Quantum bond vibrations in a C₁₂H₁₀ skeleton with one five-membered ring and one seven-membered ring

In a Su–Schrieffer–Heeger model without Coulomb terms, 12 π electrons in all, each of spin ½, move on 12 carbon atoms, bonded along 1–2–3–4–5–6–7–8–4, 3–12–11–10–9–5. The one-electron matrix h has −t on each of the 13 bonds, and each t is the coordinate of its own untruncated oscillator, with the potential (t − 1)²/κ and the quantum ω. In units of an unstrained bond's hopping, κ = 0.4 and ω = 0.05. Enclose the ground energy E, counted from the free oscillators' zero-point energy.

Bounds are rounded outwards (lower ones down, upper ones up), and both terms of a bond's energy are rounded so as to lower it. The tables' gaps come from the printed numbers.

At t = 1, det(x + h) = (x − 1)(x¹¹ + x¹⁰ − 12x⁹ − 12x⁸ + 49x⁷ + 47x⁶ − 81x⁵ − 71x⁴ + 48x³ + 34x² − 8x − 4). The occupied Hückel levels are −2.368, −1.740, −1.564, −1.000, −0.779, −0.462, which give −15.826. A Lewis structure that doubles 1–2, 3–12, 4–8, 5–9, 6–7, 10–11, at t = 1.4, gives E ≤ −6·2.4 = −14.4.

At any geometry the electrons' energy is at least −tr|X|, with X = h − μ, and tr|X| ≤ tr(A + XA⁻¹X)/2 for every matrix A > 0. That is quadratic in the t's, so H lies above a set of softened harmonic oscillators. For μ = 0 and a diagonal A, each atom adds −A/2. A bond gains −ct², with c the mean of 1/A on its two atoms, and its ground energy is −c/(1 − κc) + (ω/2)(√(1 − κc) − 1).
A = 1.9, as in McClelland's bound, gives E ≥ −12·0.95 − 13(0.6667 + 0.0028) = −20.1035. Better, take A = 1.4 on the one atom with one bond, 1.8 on the eight atoms with two bonds and 2.2 on the three atoms with three bonds:
one bond of type 1–2: c = 40/63, 1 − κc = 47/63, energy −0.8511 − 0.0035
five bonds of type 2–2: c = 5/9, 1 − κc = 7/9, energy −0.7143 − 0.003
five bonds of type 2–3: c = 50/99, 1 − κc = 79/99, energy −0.633 − 0.0027
two bonds of type 3–3: c = 5/11, 1 − κc = 9/11, energy −0.5556 − 0.0024
So E ≥ −(1·1.4 + 8·1.8 + 3·2.2)/2 − 1·0.8546 − 5·0.7173 − 5·0.6357 − 2·0.558 = −19.9356.

From above, relaxing the bonds to t = 1 + κp, with p the bond order, moves the levels to −2.90, −2.17, −1.96, −1.29, −1.00, −0.60, at an elastic cost of 2.004. From the unrounded levels, that determinant gives E ≤ −17.824, and mixing in states with one phonon and one electron–hole pair gives E ≤ −17.839 (20 ms). The unrounded levels' HOMO–LUMO gap goes from 0.780 to 1.018. The tables give upper minus lower bound relative to the upper bound's gain over Hückel, here 2.013. The choice A = |X|, with μ at the Fermi level, makes the inequality exact at one geometry. At the relaxed one its diagonal is 1.25, 1.70, 1.88, 1.87, 1.91, 1.56, 1.65, 1.57, 1.58, 1.64, 1.63, 1.59. The first two rows are worked above, and each later bound is a separate certificate with a full matrix A.
A | E ≥ | gap
a number | −20.1035 | 112%
by number of bonds | −19.9356 | 104%
|X| with every t ≈ 1.24 | −17.921 | 4.1%
|X| at the relaxed geometry | −17.885 | 2.3%
optimized (30 ms) | −17.885 | 2.3%

At the relaxed geometry the comparison potential touches the true one and is convex, so for classical nuclei that geometry is the global minimum (to 10⁻⁶ in energy). The optimized A leaves frequencies of 0.74, 0.74, 0.77, 0.77, 0.78, 0.80, 0.81, 0.84, 0.86, 0.86, 0.88, 0.89, 0.90 times ω. Against the determinant it loses 0.061, 0.67% of that in the potential's minimum and 99.33% in zero-point energy, while the phonon admixture gains 0.015. Uncertified:
bonds | Hückel p | relaxed t | mean t in the lower bound
1–2 | 0.89 | 1.36 | 1.36
2–3 | 0.44 | 1.16 | 1.16
3–4 | 0.53 | 1.22 | 1.21
3–12 | 0.60 | 1.24 | 1.24
4–5 | 0.42 | 1.16 | 1.16
4–8 | 0.61 | 1.25 | 1.24
5–6 | 0.59 | 1.24 | 1.24
5–9 | 0.58 | 1.23 | 1.23
6–7 | 0.66 | 1.26 | 1.26
7–8 | 0.65 | 1.26 | 1.26
9–10 | 0.67 | 1.27 | 1.27
10–11 | 0.62 | 1.25 | 1.25
11–12 | 0.66 | 1.27 | 1.27

one change | range of relaxed t | E ≥, relaxed A | E ≥, optimized A | E ≤ | gap
ω = 0.03 | as above | −17.861 | −17.861 | −17.833 | 1.4%
ω = 0.3 | as above | −18.186 | −18.173 | −17.902 | 13%
ω = 0.5 | as above | −18.426 | −18.392 | −17.944 | 21%
ω = 1 | as above | −19.028 | −18.911 | −18.025 | 40%
κ = 0.1 | 1.04 to 1.09 | −16.341 | −16.341 | −16.328 | 2.6%
κ = 0.2 | 1.08 to 1.18 | −16.856 | −16.856 | −16.831 | 2.5%
κ = 0.3 | 1.12 to 1.27 | −17.371 | −17.370 | −17.335 | 2.3%
κ = 1.2 | 1.40 to 2.13 | −22.010 | −22.005 | −21.884 | 2.0%
κ = 1.5 | 1.47 to 2.42 | unstable | −23.566 | −23.408 | 2.1%